Moment hierarchy for the transverse-field Ising ferromagnet on a 3/8-depleted triangular lattice, J = (−1, −1, −1), h = 2

Spins 1/2 with Pauli matrices X, Y, Z sit on an infinite triangular lattice with 3/8 of its sites removed. Its 2D cell has five sites (A1, A2, B1, B2, C), and B2(−1,0) is B2 shifted by (−1,0) cells. Each cell's seven bonds form three symmetry classes:
class 1, J₁ = −1: A1–B2, A1–B2(−1,0), A2–B1, A2–B1(−1,0) (making chains)
class 2, J₂ = −1: A1–C, A2–C (making three-site paths)
class 3, J₃ = −1: B1–B2(0,−1) (making dimers)
H = Σ J ZᵢZⱼ − h Σ Xᵢ counts each bond once, with h = 2. Bound the ground-state energy per site, e.

Bounds and proved ranges are rounded outwards (lower ends down, upper ends up). Gaps and percentages come from the printed numbers.

Let z₁, z₂, z₃ be the means of ⟨ZZ⟩ over each class and x(A), x(B), x(C) those of ⟨X⟩ over each letter's sites. Then e = −0.8 z₁ − 0.4 z₂ − 0.2 z₃ − 0.8 x(A) − 0.8 x(B) − 0.4 x(C). Squares give a first bound. Products are symmetrized, so that anticommuting strings cancel, and a string outside H is bounded by ±1.
Call A1 site 0 and B2, B2(−1,0), C sites 1 to 3, with T₁ = Z₀Z₁+Z₀Z₂, T₂ = Z₀Z₃ and T₃ = X₀. For V = −1.22 + 0.27 T₁ + 0.15 T₂ + T₃,
  0 ≤ V² = 1.4884 − 0.6588 T₁ − 0.366 T₂ − 2.44 T₃ + 0.0729 T₁² + 0.081 T₁T₂ + 0.54 T₁T₃ + 0.0225 T₂² + 0.3 T₂T₃ + T₃².
On average T₁ = 2z₁, T₂ = z₂, T₃ = x(A), T₁² ≤ 4, T₁T₂ ≤ 2, T₁T₃ = 0, T₂² = 1, T₂T₃ = 0 and T₃² = 1, so −1.3176 z₁ − 0.366 z₂ − 2.44 x(A) ≥ −2.9645.
Call B1 site 0 and A2, A2(1,0), B2(0,−1) sites 1 to 3, with T₁ = Z₀Z₁+Z₀Z₂, T₂ = Z₀Z₃ and T₃ = X₀. For V = −1.22 + 0.22 T₁ + 0.25 T₂ + T₃,
  0 ≤ V² = 1.4884 − 0.5368 T₁ − 0.61 T₂ − 2.44 T₃ + 0.0484 T₁² + 0.11 T₁T₂ + 0.44 T₁T₃ + 0.0625 T₂² + 0.5 T₂T₃ + T₃².
On average T₁ = 2z₁, T₂ = z₃, T₃ = x(B), T₁² ≤ 4, T₁T₂ ≤ 2, T₁T₃ = 0, T₂² = 1, T₂T₃ = 0 and T₃² = 1, so −1.0736 z₁ − 0.61 z₃ − 2.44 x(B) ≥ −2.9645.
Call C site 0 and A1, A2 sites 1 to 2, with T₁ = Z₀Z₁+Z₀Z₂ and T₂ = X₀. For V = −1.22 + 0.35 T₁ + T₂,
  0 ≤ V² = 1.4884 − 0.854 T₁ − 2.44 T₂ + 0.1225 T₁² + 0.7 T₁T₂ + T₂².
On average T₁ = 2z₂, T₂ = x(C), T₁² ≤ 4, T₁T₂ = 0 and T₂² = 1, so −1.708 z₂ − 2.44 x(C) ≥ −2.9784.
Multiplying by 20/61, 20/61 and 10/61 and adding gives e ≥ −2.4322 + R, with the remainder R = −0.016 z₁. Since z₁ ≤ 1, R ≥ −0.016. So e ≥ −2.4482.

Any state bounds e from above. These repeat a unit along the given cell vectors, perhaps with commuting or disjoint gates on top, so that interval arithmetic can evaluate them on the infinite lattice.
optimized unit | repeated by | e ≤
five unentangled spins | (1,0) (0,1) | −2.1219
five spins with 7 commuting gates exp(−iθSᶻSᶻ), one a bond, in local axes | (1,0) (0,1) | −2.1722
one 15-site cluster | (3,0) (0,1) | −2.1625
one 16-site and one 4-site cluster joined by four 4-site gates | (2,1) (2,−1) | −2.1821

The matrix ⟨P†Q⟩ over any list of operators is positive semidefinite in every state. A ground state averaged over symmetries keeps its energy, so entries can be equated under translations and 4 point operations, and many vanish or coincide by spin symmetries and time reversal. Optimizing over the remaining entries, or moments, is a semidefinite program, whose dual certificate is verified in interval arithmetic. Lists are centred on A1, B1 and C, with 1 included, and reach is the sum of an operator's sites' distances from the centre, in bonds. For example, with A1, B2, C, B2(−1,0) as sites 0 to 3, the matrix's real part includes
P \ Q | Z₀ | Z₁ | Z₂ | Z₃ | iY₀
Z₀ | 1 | z₁ | z₂ | z₁ | x(A)
Z₁ | z₁ | 1 | ⟨Z₁Z₂⟩ | ⟨Z₁Z₃⟩ | 0
Z₂ | z₂ | ⟨Z₁Z₂⟩ | 1 | ⟨Z₁Z₂⟩ | 0
Z₃ | z₁ | ⟨Z₁Z₃⟩ | ⟨Z₁Z₂⟩ | 1 | 0
iY₀ | x(A) | 0 | 0 | 0 | 1

rung | operators added (how many at each centre) | moments | e ≥ | relative gap to −2.1821 | seconds
1 | X, Y, Z to reach 1 (12+12+9); H's own bond strings to reach 1 (3+3+2) | 34 | −2.2900 | 4.9% | <0.1
2 | X, Y, Z to reach 2 (27+30+21); H's own bond strings to reach 5 (18+19+14) | 201 | −2.2340 | 2.4% | <0.1
3 | other Pauli strings on bonds to reach 1 (24+24+16) | 361 | −2.2172 | 1.6% | 0.1
4 | products of spins two steps apart to reach 2 (72+81+45) | 956 | −2.2113 | 1.3% | 0.8
5 | three-spin products to reach 2 (81+81+27) | 1212 | −2.2103 | 1.3% | 2
6 | X, Y, Z to reach 4 (87+87+81); other Pauli strings on bonds to reach 3 (64+72+48) | 4394 | −2.1952 | 0.60% | 22
Three-spin products live on connected triples.

Starting from rung 5's −2.2103, each group of operators is either dropped or extended by one shell, and the extensions' gains were used to choose rung 6:
operators | e ≥ if dropped | next reach (how many) | moments | e ≥ if extended
X, Y, Z | −2.2111 | 3 (54+54+45) | 2200 | −2.2003
H's own bond strings | −2.2113 | 7 (33+31+30) | 1832 | −2.2099
other Pauli strings on bonds | −2.2109 | 3 (64+72+48) | 2347 | −2.2088
products of spins two steps apart | −2.2133 | not run | – | –
three-spin products | −2.2113 | 3 (216+243+135) | 3072 | −2.2079
Dropping products of spins two steps apart costs most, 0.003 or 11% of that rung's gap. Of the extensions that were run, that of X, Y, Z gains most, 0.01 or 35% of that rung's gap. Adding other Pauli strings on bonds gained 0.0168 at first, but only 0.0006 of that is lost by dropping them now.

Rung 6 raises the −2.4482 worked out above to −2.1952, with a separate certificate that isn't printed. So −2.1952 ≤ e ≤ −2.1821, which is 0.0602 to 0.0733 below the unentangled state's −2.1219. Quantum Monte Carlo on 800 sites at temperature 1/10 gives an uncertified −2.1874 ± 0.0005. Minimizing and maximizing a mean under rung 5 and e ≤ −2.1821 bounds it too.
symmetry-averaged mean | rung 6, uncertified | best trial state | proved range
z₁ | 0.374 | 0.360 | 0.201 to 0.598
z₂ | 0.338 | 0.329 | 0.134 to 0.579
z₃ | 0.382 | 0.365 | not run
x(A) | 0.834 | 0.837 | not run
x(B) | 0.825 | 0.829 | not run
x(C) | 0.892 | 0.894 | 0.690 to 0.985
ZZ on A1–A1(1,0) (2 steps) | 0.249 | not run | −0.007 to 0.583
ZZ on A1–B1(0,1) (2 steps) | 0.263 | not run | 0.000 to 0.557
ZZ on A1–A2(0,1) (3 steps) | 0.231 | not run | −0.145 to 0.611
ZZ on A1–C(1,0) (3 steps) | 0.176 | not run | not run
ZZ on A1–A2(1,0) (4 steps) | 0.215 | not run | not run

At other values of h, rung 5 and a state with commuting gates, its repeating unit and angles chosen afresh for each row, give these bounds, beside some of the rung's uncertified means:
h | e ≥ | e ≤ | relative gap | x(A) | x(B) | x(C) | ZZ on A1–A1(1,0)
0.5 | −1.4461 | −1.4459 | 0.014% | 0.17 | 0.17 | 0.25 | 0.97
1 | −1.5884 | −1.5857 | 0.17% | 0.37 | 0.36 | 0.49 | 0.86
1.5 | −1.8406 | −1.8243 | 0.89% | 0.61 | 0.59 | 0.72 | 0.62
2.5 | −2.6530 | −2.6318 | 0.81% | 0.92 | 0.91 | 0.95 | 0.13
3 | −3.1226 | −3.1117 | 0.35% | 0.95 | 0.95 | 0.97 | 0.07
4 | −4.0894 | −4.0853 | 0.10% | 0.97 | 0.97 | 0.98 | 0.03